Barta bounds for the even (0,2) level of charges 2 and −1 in a plane at R = 5

An electron in ℝ² has H = −½Δ − 2/r_A + 1/r_B in atomic units, with A and B fixed 5 apart. With ξ = (r_A+r_B)/5 and η = (r_B−r_A)/5, the even (0,2) state is f(ξ)g(η), where f has no node and g has 2 nodes. We enclose its energy E without any integral.

Bounds are rounded outwards (lower ones down, upper ones up). Gaps come from the printed bounds.

For E = −(2/25)p², 2r_Ar_B(H−E) acts on fg as the sum of
X = −(ξ²−1)∂² − ξ∂ + p²(ξ²−1) − 5ξ and Y = −(1−η²)∂² + η∂ + p²(1−η²) − 15η.
X's lowest eigenvalue α and Y's third β grow with p and cancel at this level, so α + β ≥ 0 at some p proves E ≥ −(2/25)p². Barta's inequality, applied between the nodes, keeps them within the ranges of Xf/f and Yg/g for trial functions with the right numbers of nodes. These ratios have poles unless Xf and Yg vanish at the nodes.

From below, take p = 0.858, t = (ξ−1)/(ξ+1) in [0,1), and f = (ξ+1)^(2.4138) e^(−0.858ξ)h(t). Then Xf/f has the term (1.716×2.9138 − 5)ξ ≥ 0.0000808, and the rest is −5.349 − 4.620t − [t(1−t)²h″ + (0.5 − 0.6044t − 3.3276t²)h′]/h. Put h = exp(∫v dt) with v = 1.282. That makes the rest
−5.990 − 5.488t + 7.553t² − 1.644t³,
whose turning and end values are −5.990 at t = 0, −7.084 at 0.42 and −5.569 at 1. Adding the ξ term's 0.0000808, α ≥ −7.09.
Put g = (η−0.4795)(η−0.9444)exp(∫v dη) with v = ℓ + (η−0.4795)(η−0.9444)(0.278 − 0.2552η), where ℓ ≈ 2.716 − 0.528η has the least degree that makes Yg vanish at 0.4795 and 0.9444. Then Yg/g = 0.736 − 15η − 0.736η² − (1−η²)(7.034 − 4.625η + 3.960η² − 2.784η³ + 0.942η⁴ − 0.327η⁵ + 0.065η⁶) + η(2.841 − 1.039η + 0.641η² − 0.255η³) − (−13.453 − 7.520η + 1.883η² − 1.839η³ + 1.021η⁴), the last bracket coming from differentiating the factor (η−0.4795)(η−0.9444). That is
7.154 − 0.014η − 0.584η² + 0.639η³ + 1.742η⁴ − 2.456η⁵ + 0.877η⁶ − 0.327η⁷ + 0.065η⁸,
whose turning and end values are 11.413 at η = −1, 7.099 at −0.38, 7.155 at −0.01, 7.119 at 0.40, 7.177 at 0.82 and 7.095 at 1. So β ≥ 7.09, α + β ≥ 0, and E ≥ −(2/25)(0.858)² ≥ −0.0589. Here and below, coefficients are shown rounded, but each step and value uses the exact ones.

From above, take p = 0.5, and f = (ξ+1)^(4.5) e^(−0.5ξ)h(t). Then Xf/f has the term (1×5 − 5)ξ = 0, and the rest is −6.75 − 18t − [t(1−t)²h″ + (0.5 + 5t − 7.5t²)h′]/h. Put h = exp(∫v dt) with v = 7.2. That makes the rest
−10.35 − 105.84t + 157.68t² − 51.84t³,
whose turning and end values are −10.350 at t = 0, −30.831 at 0.42 and −10.350 at 1. So α ≤ −10.35.
Put g = (η−0.49)(η−0.94)exp(∫v dη) with v = ℓ + (η−0.49)(η−0.94)(0.3 − 1.45η), where ℓ ≈ 3.338 − 1.620η has the least degree that makes Yg vanish at 0.49 and 0.94. Then Yg/g = 0.25 − 15η − 0.25η² − (1−η²)(9.370 − 14.145η + 19.536η² − 22.980η³ + 13.513η⁴ − 6.883η⁵ + 2.103η⁶) + η(3.477 − 2.717η + 2.374η² − 1.45η³) − (−17.246 − 3.373η + 1.538η² − 5.347η³ + 5.8η⁴)
= 8.125 + 5.995η − 14.671η² + 16.555η³ − 1.227η⁴ − 16.097η⁵ + 11.410η⁶ − 6.883η⁷ + 2.103η⁸,
whose turning and end values are 6.169 at η = −1, −5.080 at −0.77, 9.086 at 0.45 and 5.311 at 1. So β ≤ 9.09, α + β ≤ −1.26, and E ≤ −(2/25)(0.5)² ≤ −0.0200.

At p = 0.858, α's floor −7.09 becomes −9.97 without the coefficient 1.282. At p = 0.858, β's floor 7.09 becomes 4.04 with the node 0.4795 at 0.4295, −1.52 with the node 0.4795 at 0.5295, −46.57 with the node 0.9444 at 0.8944, −4411.25 with the node 0.9444 at 0.9944, 6.59 without the coefficient 0.278 and 6.90 without the coefficient −0.2552. Without (ξ+1)^(2.4138), Xf/f would fall like −4.142ξ and give no bound.

Tuning p, the nodes and the polynomials in the two exponents, of the listed degrees in t and η, gives these bounds on E. It starts from a fit to the finite-difference results below. The slack is how far the floors lie under α and β at the true p.
degrees | lower | upper | gap/(−E) | slack under α, β | time
0, 2 | −0.0962 | −0.0034 | 167% | 3, 0.5 | 70 ms
0, 3 | −0.0917 | −0.0079 | 151% | 3, 0.2 | 0.1 s
1, 4 | −0.0587 | −0.0332 | 46% | 0.2, 0.1 | 0.2 s
1, 5 | −0.0583 | −0.0360 | 40% | 0.2, 0.05 | 0.2 s
2, 6 | −0.0570 | −0.0524 | 8.3% | 0.1, 0.03 | 0.2 s
3, 8 | −0.0561 | −0.0544 | 3.1% | 0.03, 0.01 | 0.2 s
4, 10 | −0.05587 | −0.05540 | 0.84% | 0.02, 0.005 | 0.2 s

Finite differences, uncertified, give E ≈ −0.0556578 and α = −β ≈ −7.180, with g vanishing at η ≈ 0.481 and 0.945.